Partition function of an Ising ferromagnet on a Möbius ladder of 7 rungs

Spins σ = ±1 on sites a to n have H = −ΣJσσ′ over 21 bonds.
J = 1: ab, ah, an, bc, bi, cd, cj, de, dk, ef, el, fg, fm, gh, gn, hi, ij, jk, kl, lm, mn
Bound ln Z at kT = 2.

Bounds are rounded outwards (lower ones down, upper ones up), and the gaps between them come from the printed numbers.

As a trial state, keep only the tree an, bi, cj, dk, el, fm, gh, gn, ij, jk, kl, lm, mn. Correlations multiply along it, with t = tanh(1/2) = 0.4621, so the other bonds' J⟨σσ⟩ are: ab via nmlkji, t⁷; ah via ng, t³; bc via ij, t³; cd via jk, t³; de via kl, t³; ef via lm, t³; fg via mn, t³; hi via gnmlkj, t⁷. Gibbs–Bogoliubov adds (6t³ + 2t⁷)/T to 14 ln 2 + 13 ln cosh(1/2), so ln Z ≥ 11.566. Retuning the tree's correlations gives 11.887, with gn moving most, to 0.82.

If a random tree contains each bond with probability ρ, then H is the mean of tree models with couplings J/ρ, and convexity bounds ln Z from above. With the two trees
ah, bc, bi, cd, cj, de, ef, el, gh, gn, hi, kl, mn
ab, ah, an, bi, cj, de, dk, fg, fm, ij, jk, lm, mn
equally likely, ln Z ≤ 14 ln 2 + 8 ln cosh(1) + 5 ln cosh(1/2) ≤ 13.775. Over all 35,301 spanning trees, ρ is the effective resistance: 71/123 on ah, bi, cj, dk, el, fm, gn; 551/861 on ab, an, bc, cd, de, ef, fg, gh, hi, ij, jk, kl, lm, mn. That gives 13.556.

Any n sites can hold Σρ ≤ n − 1, and within that limit the best ρ evens out |J|/ρ. The densest part is the whole graph, with Σ|J| = 21 for 13 tree bonds. So ln Z ≤ 14 ln 2 + 13 ln cosh(21/26) ≤ 13.551, whatever the signs.

Splitting Z by the relative signs of some spins merges them into one, which feels the sum of their fields. Each line bounds one branch's ln Z with its own best ρ, after any constant ΣJσσ′/T among the merged spins.
a = g: field b + f + 2h + 2n; 13 ln 2 + 2 ln cosh(1) + 10 ln cosh(17/20) ≤ 13.125
a = −g: field b − f; 13 ln 2 + 10 ln cosh(3/4) + 2 ln cosh(1/2) ≤ 11.834
a = g = i: field 2b + f + 3h + j + 2n; 12 ln 2 + ln cosh(3/2) + 2 ln cosh(1) + 8 ln cosh(7/8) ≤ 12.7774
a = g = −i: field f + h − j + 2n; 12 ln 2 + ln cosh(1) + 8 ln cosh(13/16) + 2 ln cosh(1/2) ≤ 11.3846
a = −g = i: field 2b − f + h + j; 12 ln 2 + ln cosh(1) + 8 ln cosh(13/16) + 2 ln cosh(1/2) ≤ 11.3846
a = −g = −i: field −f − h − j; 12 ln 2 + 8 ln cosh(3/4) + 3 ln cosh(1/2) ≤ 10.7443
a = g = i = c: field 3b + d + f + 3h + 2j + 2n; 11 ln 2 + 2 ln cosh(3/2) + 2 ln cosh(1) + 6 ln cosh(11/12) ≤ 12.4341
a = g = i = −c: field b − d + f + 3h + 2n; 11 ln 2 + ln cosh(3/2) + ln cosh(1) + 6 ln cosh(5/6) + 2 ln cosh(1/2) ≤ 11.0333
a = g = −i = c: field b + d + f + h + 2n; 11 ln 2 + ln cosh(1) + 6 ln cosh(5/6) + 3 ln cosh(1/2) ≤ 10.2980
a = g = −i = −c: field −b − d + f + h − 2j + 2n; 11 ln 2 + 2 ln cosh(1) + 6 ln cosh(11/12) + 2 ln cosh(1/2) ≤ 10.9635
a = −g = i = c: field 3b + d − f + h + 2j; 11 ln 2 + ln cosh(3/2) + ln cosh(1) + 6 ln cosh(5/6) + 2 ln cosh(1/2) ≤ 11.0333
a = −g = i = −c: field b − d − f + h; 11 ln 2 + 6 ln cosh(3/4) + 4 ln cosh(1/2) ≤ 9.6547
a = −g = −i = c: field b + d − f − h; 11 ln 2 + 6 ln cosh(3/4) + 4 ln cosh(1/2) ≤ 9.6547
a = −g = −i = −c: field −b − d − f − h − 2j; 11 ln 2 + ln cosh(1) + 6 ln cosh(5/6) + 3 ln cosh(1/2) ≤ 10.2980
The table sums Z over these branches and those of further splits, giving each its own retuned tree for the lower bound. The spins are picked greedily for the upper bound, in an untimed search. Gaps are relative to ln Z − 14 ln 2, which by enumeration is 2.936.
spins merged | ln Z ≥ | ln Z ≤ | gap | time
ag | 12.164 | 13.368 | 41% | 0.1 s
agi | 12.271 | 13.265 | 34% | 0.2 s
agic | 12.389 | 13.168 | 27% | 0.3 s
agice | 12.532 | 12.945 | 14% | 0.4 s
agicek | 12.603 | 12.767 | 5.6% | 0.4 s
agicekm | 12.639 | 12.640 | 0.034% | 0.2 s

Of seven rings of 4 bonds, none is frustrated. Enumeration gives the levels −21 (×2), −15 (×28), −13 (×70), −11 (×168), … and ln Z = 12.640. Bethe's choice ρ = 1 gives 12.226, which the bounds already show to be too low. At other temperatures, without branching, ln Z is bounded as follows.
T | tree ≥ | exact | reweighted ≤
8 | 9.80 | 9.87 | 9.97
4 | 10.13 | 10.38 | 10.74
1 | 21.71 | 21.74 | 22.20
1/2 | 42.69 | 42.69 | 42.72